Stretching zero-point energy of 5-methylcyclopenta-1,3-diene

Consider the 8 bonds to hydrogen of 5-methylcyclopenta-1,3-diene (SMILES CC1C=CC=C1), leaving out all other motion: 1 is C–H (1.101 Å, a = 1.93 Å⁻¹); 2 and 3 are C–H (1.102 Å, a = 1.94 Å⁻¹); 4 is C–H (1.111 Å, a = 1.97 Å⁻¹); 5 and 6 are C–H (1.092 Å, a = 1.91 Å⁻¹); 7 and 8 are C–H (1.092 Å, a = 1.91 Å⁻¹). With Δrᵢ a bond's extension and aᵢ its Morse parameter, let xᵢ = aᵢΔrᵢ ∈ ℝ, pᵢ = −i∂/∂xᵢ and yᵢ = 1 − exp(−xᵢ). Wilson's kinetic matrix and B3LYP/def2-SVP force constants, rounded and without couplings under 0.4%, give symmetric matrices g and f. In cm⁻¹, H = p·gp + y·fy, with

p·gp = 67.5p₁² + 68.2(p₂² + p₃²) + 70.4p₄² + 66.1(p₅² + p₆² + p₇² + p₈²) − 3.3(p₁p₂ + p₁p₃) − 3.2p₂p₃,
y·fy = 35800y₁² + 35200(y₂² + y₃²) + 32000y₄² + 39100(y₅² + y₆²) + 38900(y₇² + y₈²) + 320(y₁y₂ + y₁y₃) + 370y₂y₃.

Bound its lowest eigenvalue E. All claims are about this model, not about experiment.

Bounds, including any figure marked "at least", are rounded outwards (lower ones down, upper ones up); within lower bounds, ε and d·η/2 are rounded up, and the bonds' energies down. The percentages below come from the printed numbers.

Uncoupled, each bond would be a Morse oscillator with energy √(gᵢᵢfᵢᵢ) − gᵢᵢ/4, in all 1537.6346 + 2·1532.3499 + 1483.3330 + 2·1591.1161 + 2·1586.9992 = 12441.8980. Since |2gᵢⱼpᵢpⱼ| ≤ ε(gᵢᵢpᵢ² + gⱼⱼpⱼ²) for ε = |gᵢⱼ|/√(gᵢᵢgⱼⱼ), and likewise for f, paying for the cross terms leaves the shares (0.95, 0.951, 0.951, 1, 1, 1, 1, 1) of the gᵢᵢ and (0.99, 0.989, 0.989, 1, 1, 1, 1, 1) of the fᵢᵢ. So E ≥ 1491.52 + 2·1486.41 + 1483.33 + 2·1591.11 + 2·1586.99 = 12303.87, and with one quantum in bond 4 the next level is at least 15164.93.

Completing a square with any vector field F(x) gives p·gp ≥ div F − F·g⁻¹F. Take F = N(y − η) for a matrix N with diagonal d, so that div F = Σdᵢ(1 − yᵢ), and put η = f⁻¹d/2. What remains is a quadratic form, and

E ≥ tr N − d·η/2 whenever f − Nᵀg⁻¹N ⪰ 0.

For N = diag(1523.1, 1519.2, 1519.2, 1500.9, 1607.6, 1607.6, 1603.5, 1603.5) that matrix has the pivots 1390, 976, 6.69, 1.41, 2.00, 2.00, 1.18, 1.18, and E ≥ 12484.6 − 132.22. The choice N = √(gf) makes the matrix vanish. Its trace is half the sum of the harmonic frequencies 3001.9, 3041.0, 3126.7, 3137.0, 3207.0, 3207.0, 3215.3, 3215.3, which before their rounding is at least 12575.5992. It has d = (1554.18, 1549.08, 1549.08, 1500.93, 1607.64, 1607.64, 1603.52, 1603.52) and η = (0.0215, 0.0218, 0.0218, 0.0235, 0.0206, 0.0206, 0.0206, 0.0206), whose unrounded values give d·η/2 ≤ 134.1735.

From above, take the product of exp(−bᵢ(1 − mᵢ)xᵢ + bᵢyᵢ), with b = (23.03, 22.72, 22.72, 21.32, 24.32, 24.32, 24.26, 24.26) and means ⟨y⟩ = m = (0.0215, 0.0218, 0.0218, 0.0235, 0.0206, 0.0206, 0.0206, 0.0206). Its energy is 6154.093 (kinetic) + 6153.933 (variances) + 134.353 (m·fm). Ritz's method multiplies it by polynomials in y. Each distance below is to the best opposite bound, 12441.432952 or 12441.432954, relative to the anharmonic correction 134.1735.

method | bound | distance | time
N diagonal | ≥ 12352.38 | 66% | 30 ms
N on bonds that meet (14 entries) | ≥ 12441.4257 | 0.0054% | 30 ms
N full (64 entries) | ≥ 12441.4257 | 0.0054% | 10 ms
degree 0 (1 function) | ≤ 12442.38 | 0.71% | 50 ms
degree 2 (45 functions) | ≤ 12441.448 | 0.011% | 50 ms
degree 4 (495 functions) | ≤ 12441.432977 | 1.9×10⁻⁵% | 60 ms
degree 6 (3003 functions) | ≤ 12441.432954 | 1.5×10⁻⁶% | 100 ms

Temple's inequality, with the variance 0.001489 at degree 6 and the next level's bound 15164.93, gives E ≥ 12441.432952. That beats the full N. So 12441.432952 ≤ E ≤ 12441.432954 for 5-methylcyclopenta-1,3-diene, and the uncoupled value is too high by at least 0.46.

Forcing some entries of N to zero, and maximizing its trace again, shows what the 5 kinds of pair with the largest |NᵢⱼNⱼᵢ| are worth; the loss is the fall in the lower bound. Couplings are relative to the geometric mean of the diagonal, and the correlation of the y's is the Ritz state's.

pairs | bonds | in g | in f | correlation | loss
(1,2) (1,3) | C–H, C–H | −0.024 | 0.005 | −0.014 | 43
(2,3) | C–H, C–H | −0.023 | 0.005 | −0.014 | 28
(1,4) | C–H, C–H | 0 | 0 | 0.000 | <0.3
(1,5) (1,6) | C–H, C–H | 0 | 0 | 0.000 | <0.3
(1,7) (1,8) | C–H, C–H | 0 | 0 | 0.000 | <0.3

For other masses, recalculate the full N, and the Ritz value at degree 6 with b and m adapted to the new g. A deuteron on bond 1 makes g₁₁ = 36.37 and 12035.401 ≤ E ≤ 12035.410. A deuteron on bond 2 makes g₂₂ = 36.75 and 12036.885 ≤ E ≤ 12036.894. A deuteron on bond 4 makes g₄₄ = 37.97 and 12050.888 ≤ E ≤ 12050.896. A deuteron on bond 5 makes g₅₅ = 35.61 and 12021.386 ≤ E ≤ 12021.394. A deuteron on bond 7 makes g₇₇ = 35.61 and 12022.481 ≤ E ≤ 12022.489. In this model deuterium therefore prefers bond 5 (C–H), by at least 1.0 cm⁻¹.

Gaps and ratios use the printed bounds unless stated. Intermediate decimals and uncertified values are each rounded from full precision. The final lower bound is from Temple's inequality.